Ground-state phase diagram of the 4-state Potts model on the chain

The infinite chain has a site at every integer x, and R is the distance between two sites. Each site has one of 4 colours s, and H = Σ J δ(sᵢ, sⱼ), counting each pair once, with couplings labelled by symmetry class.

class | R² | example | pairs per site
1 | 1 | 0 to 1 | 1
2 | 4 | 0 to 2 | 1
3 | 9 | 0 to 3 | 1

Bound the ground-state energy per site, E₀, for all real J₁, J₂ and J₃.

With spatial averages P = ⟨δ(sᵢ, sⱼ)⟩, the energy per site is E = J₁P₁ + J₂P₂ + J₃P₃. An inequality that holds in every state of a small cluster can be averaged over all the cluster's symmetry images. That makes it a linear constraint on these moments in any configuration, periodic or not. Below, a, b, c, … are the values on a cluster's sites, in order, and brackets give the classes of their pairs.

On the straight row a at 0, b at 1, c at 2 [ab, bc in class 1; ac in 2], weights 1, −1, 1 give ⟨Σ N²⟩ = 3 − 4P₁ + 2P₂ ≥ 1, or L₁ = 1 − 2P₁ + P₂ ≥ 0. Here N is the total weight of the sites of one colour, and 4 integers with a given sum have the least Σ N² when as equal as possible.
On the straight row a at 0, b at 1, c at 3 [ab in 1; bc in 2; ac in 3], weights 1, −1, 1 give ⟨Σ N²⟩ = 3 − 2P₁ − 2P₂ + 2P₃ ≥ 1, or L₂ = 1 − P₁ − P₂ + P₃ ≥ 0.
On the sites of L₂, weights −1, 1, 1 give ⟨Σ N²⟩ = 3 − 2P₁ + 2P₂ − 2P₃ ≥ 1, or L₃ = 1 − P₁ + P₂ − P₃ ≥ 0.
On the sites of L₂, weights 1, 1, −1 give ⟨Σ N²⟩ = 3 + 2P₁ − 2P₂ − 2P₃ ≥ 1, or L₄ = 1 + P₁ − P₂ − P₃ ≥ 0.

These, with the obvious P₁ ≥ 0, P₂ ≥ 0 and P₃ ≥ 0, enclose a polytope with 7 vertices. As E is linear, its least value at a vertex bounds E₀ from below.

vertex | k with Lₖ = 0 | P₁ | P₂ | P₃ | E
I | 1, 2, 3, 4 | 1 | 1 | 1 | J₁ + J₂ + J₃
II | 2, 4 | 0 | 1 | 0 | J₂
III | 3, 4 | 0 | 0 | 1 | J₃
IV | 1, 3 | 1/2 | 0 | 1/2 | (J₁ + J₃)/2
V | – | 0 | 0 | 0 | 0
VI | 1, 2 | 2/3 | 1/3 | 0 | (2J₁ + J₂)/3
VII | 1 | 1/2 | 0 | 0 | J₁/2

Periodic structures realize these:
I: colour 1 everywhere.
II: colour 1 where x ≡ 0 mod 2; otherwise colour 2 (2-site cell).
III: colour 1 where x ≡ 0 mod 3; colour 2 for 1; otherwise colour 3 (3-site cell).
IV: colour 1 where x ≡ 0, 1 mod 4; otherwise colour 2 (4-site cell).
V: colour 1 where x ≡ 0 mod 4; colour 2 for 1; colour 3 for 3; otherwise colour 4 (4-site cell).
VI: colour 1 where x ≡ 0, 1, 2 mod 6; otherwise colour 2 (6-site cell).
VII: colour 1 where x ≡ 0, 1 mod 6; colour 2 for 4, 5; otherwise colour 3 (6-site cell).

As all 7 are realized, the bound is always exact. A realized vertex is a ground state wherever no adjacent vertex (in brackets) is lower:
I: J₁ + J₃ ≤ 0 (II), J₁ + J₂ ≤ 0 (III), J₁ + 2J₂ + J₃ ≤ 0 (IV), J₁ + 2J₂ + 3J₃ ≤ 0 (VI).
II: J₁ + J₃ ≥ 0 (I), J₃ ≥ J₂ (III), J₂ ≤ 0 (V), J₁ ≥ J₂ (VI).
III: J₁ + J₂ ≥ 0 (I), J₂ ≥ J₃ (II), J₁ ≥ J₃ (IV), J₃ ≤ 0 (V).
IV: J₁ + 2J₂ + J₃ ≥ 0 (I), J₃ ≥ J₁ (III), J₃ ≤ 0 (VII).
V: J₂ ≥ 0 (II), J₃ ≥ 0 (III), J₁ ≥ 0 (VII).
VI: J₁ + 2J₂ + 3J₃ ≥ 0 (I), J₂ ≥ J₁ (II), J₁ + 2J₂ ≤ 0 (VII).
VII: J₃ ≥ 0 (IV), J₁ ≤ 0 (V), J₁ + 2J₂ ≥ 0 (VI).

The last table starts from the box in which each moment has its own range, and admits the Lₖ by cluster size. It counts the region's vertices and those that a structure realizes. The searches whose results were kept took under 0.01 s, with candidate clusters and inequalities already listed.

inequalities | vertices | realized | relative volume
none | 8 | 4 | 2.32
up to 3 sites | 7 | 7 | 1.00